Slowest relaxation of a stirred mixture of 4 species

N particles react by
2A ⇌ A + B, k = 6 forward, 2 back
2A ⇌ 2B, k = 9 forward, 1 back
A + B ⇌ 2B, k = 3 forward, 1 back
A + C ⇌ B + C, k = 3 forward, 1 back
A + D ⇌ B + D, k = 6 forward, 2 back
A + D ⇌ 2C, k = 3 forward, 1 back
B + D ⇌ 2C, k = 1 forward, 1 back
at rates k·nn′/N, or k·n(n − 1)/N for like reactants. Bound the master equation's least nonzero decay rate Δ, over all compositions, as N → ∞.

All bounds are rounded outwards (lower ones down, upper ones up). The percentage width comes from the printed bounds.

Write dp/dt = −Hp/N. Detailed balance holds at A:B:C:D = 1:3:3:3, so H is similar to a sum of positive terms hᵢⱼ, one for each pair of particles. It conserves n(C) + 2n(D). Two particles: H = [[30,−2,−2], [−12,5,−2], [−18,−3,4]] on AA,AB,BB; H = [[3,−1], [−3,1]] on AC,BC; H = [[9,−2,−2], [−6,3,−2], [−3,−1,4]] on AD,BD,CC; and H = 0 on any other pair. So a pair term has norm 32.

Upper bounds. The fractions obey a′ = −24a² − ab − 3ac − 9ad + 3b² + bc + 2bd + c², b′ = 24a² + ab + 3ac + 6ad − 3b² − bc − 3bd + c², c′ = 6ad + 2bd − 4c², d′ = −3ad − bd + 2c². Near an equilibrium, linear observables are eigenfunctions up to an error of order 1/√N, so each nonzero eigenvalue x of the linearized dynamics is at least Δ. Among the species present, its matrix is minus the Jacobian. For absent species it is instead minus the rate matrix of one such particle in that background, which counts as lost when a reaction leaves two of them. A search for equilibria with low x gave these examples. By composition A:B:C:D,
0:0:0:1 has [[9,−2,0,0], [−6,3,0,0], [0,0,0,0], [0,0,0,0]], x²(x² − 12x + 15) = 0, so Δ ≤ 6 − √21 ≤ 1.41743.
1:3:0:0 has [[51,−17,0,0], [−51,17,0,0], [0,0,0,0], [0,0,0,6]]/4, x²(2x − 3)(x − 17) = 0, so Δ ≤ 3/2.
12:36:6:1 has [[639,−212,−12,36], [−636,213,−12,36], [−6,−2,48,−144], [3,1,−24,72]]/55, x²(605x² − 10692x + 20655) = 0, so Δ ≤ 2.208.
1:3:3:3 has [[87,−26,−6,3], [−78,29,−6,3], [−18,−6,24,−12], [9,3,−12,6]]/10, x²(20x² − 292x + 759) = 0, so Δ ≤ (73 − √1534)/10 ≤ 3.384.
1:3:6:12 has [[177,−47,−12,3], [−141,59,−12,3], [−72,−24,48,−12], [36,12,−24,6]]/22, x²(121x² − 1595x + 3816) = 0, so Δ ≤ 3.141.

Lower bounds. H² sums products of pair terms that coincide (≥ 0), share one particle (T) or are disjoint (R ≥ 0). If T + tR ≥ κH for n particles and some fixed t, averaging over the n-subsets of N particles gives T + tR(n − 3)/(N − 3) ≥ κH(N − 2)/(n − 2). For large N the left side is at most H², so Δ ≥ κ/(n − 2). For n = 3, κ is the least generalized eigenvalue away from the zero mode. On the classes of connected states on which H acts:
AAA,AAB,ABB,BBB: H = [[90,−4,−2,0], [−36,40,−6,−6], [−54,−18,14,−6], [0,−18,−6,12]], T = [[5472,−356,−120,36], [−3204,890,−94,−84], [−3240,−282,280,−66], [972,−252,−66,114]], κ³ − 90κ² + 1917κ − 10592 = 0, κ = 8.819
AAC,ABC,BBC: H = [[36,−3,−2], [−18,9,−4], [−18,−6,6]], T = [[402,−55,−8], [−330,88,−22], [−72,−33,30]], 5κ² − 89κ + 319 = 0, κ = (89 − √1541)/10
AAD,ABD,ACC,BBD,BCC: H = [[48,−4,−2,−2,0], [−24,17,−2,−6,−2], [−6,−1,10,0,−2], [−18,−9,0,10,−2], [0,−3,−6,−2,6]], T = [[1290,−154,−86,−28,16], [−924,270,8,−72,−8], [−258,4,78,22,−22], [−252,−108,66,90,−12], [144,−12,−66,−12,26]], 384κ⁴ − 18007κ³ + 233672κ² − 933223κ + 723150 = 0, κ = 1.012
ACD,BCD,CCC: H = [[12,−3,−6], [−9,4,−6], [−3,−1,12]], T = [[78,−16,−60], [−48,22,−36], [−30,−6,96]], 7κ² − 96κ + 316 = 0, κ = (48 − 2√23)/7
ADD,BDD,CCD: H = [[18,−4,−2], [−12,6,−2], [−6,−2,4]], T = [[186,−48,−14], [−144,42,6], [−42,6,8]], κ² − 12κ + 15 = 0, κ = 6 − √21
So Δ ≥ 1.01.
For n = 4, t = 1, κ is the least generalized eigenvalue away from the zero mode. On the worst classes of connected states on which H acts:
AAAD,AABD,AACC,ABBD,ABCC,BBBD,BBCC: H = [[117,−6,−2,−2,0,0,0], [−54,61,−2,−10,−2,−6,0], [−9,−1,46,0,−4,0,−2], [−54,−30,0,29,−2,−12,−2], [0,−6,−24,−2,17,0,−6], [0,−18,0,−12,0,21,−2], [0,0,−18,−3,−9,−3,12]], T + R = [[10962,−856,−292,−168,24,60,8], [−7704,3176,−56,−550,−106,−180,48], [−1314,−28,1236,42,−160,12,−28], [−4536,−1650,252,1090,−12,−366,−24], [648,−318,−960,−12,344,78,−112], [1620,−540,72,−366,78,456,−40], [324,216,−252,−36,−168,−60,148]], κ = 2.443
AACD,ABCD,ACCC,BBCD,BCCC: H = [[54,−5,−6,−2,0], [−30,21,−6,−8,−6], [−6,−1,21,0,−3], [−18,−12,0,12,−6], [0,−3,−9,−2,15]], T + R = [[1956,−255,−354,−28,60], [−1530,518,−12,−146,−84], [−354,−2,402,26,−90], [−252,−219,234,176,−84], [180,−42,−270,−28,198]], κ = 8.494
AADD,ABDD,ACCD,BBDD,BCCD,CCCC: H = [[66,−6,−2,−2,0,0], [−36,29,−2,−10,−2,0], [−12,−2,19,0,−4,−12], [−18,−15,0,16,−2,0], [0,−6,−12,−4,9,−12], [0,0,−3,0,−1,24]], T + R = [[3276,−428,−136,−40,24,24], [−2568,924,2,−288,−26,48], [−816,2,326,60,−66,−336], [−360,−432,90,300,−18,24], [432,−78,−198,−36,106,−240], [36,12,−84,4,−20,480]], κ = 3.615
ACDD,BCDD,CCCD: H = [[21,−5,−6], [−15,7,−6], [−6,−2,12]], T + R = [[342,−80,−102], [−240,86,−18], [−102,−6,120]], 6κ² − 150κ + 851 = 0, κ = (75 − √519)/6
ADDD,BDDD,CCDD: H = [[27,−6,−2], [−18,9,−2], [−9,−3,4]], T + R = [[558,−144,−28], [−432,126,12], [−126,18,16]], κ² − 24κ + 60 = 0, κ = 12 − 2√21
So Δ ≥ 1.22.

Lower bounds on Δ as n grows. Knabe's version uses only the n-particle gap ε and the pair term's norm, and the other columns are κ/(n − 2):
n | largest matrix | gap ε of H ≥ | Knabe (ε − 32)/(n − 2) | t = 0 | t = 1 | t = 100 | seconds
3 | 5 | 6.516 | none | 1.01 | 1.01 | 1.01 | 0.05
4 | 7 | 7.958 | none | 1.20 | 1.22 | 1.27 | 0.07
5 | 9 | 9.386 | none | 1.28 | 1.31 | 1.377 | 0.08
7 | 15 | 12.23 | none | 1.354 | 1.386 | 1.41742 | 0.1
10 | 26 | 16.49 | none | 1.396 | 1.41742 | 1.41742 | 0.2
15 | 51 | 23.58 | none | 1.41742 | 1.41742 | 1.41742 | 0.4
25 | 126 | 37.75 | 1/4 | 1.41742 | 1.41742 | 1.41742 | 2

So 1.41742 ≤ Δ ≤ 1.41743, a width of under 0.001% of the upper bound. A worst state (uncertified) at n = 25, t = 100 has mean composition 1:3:1:95%, against 0:0:0:100% for the best equilibrium above.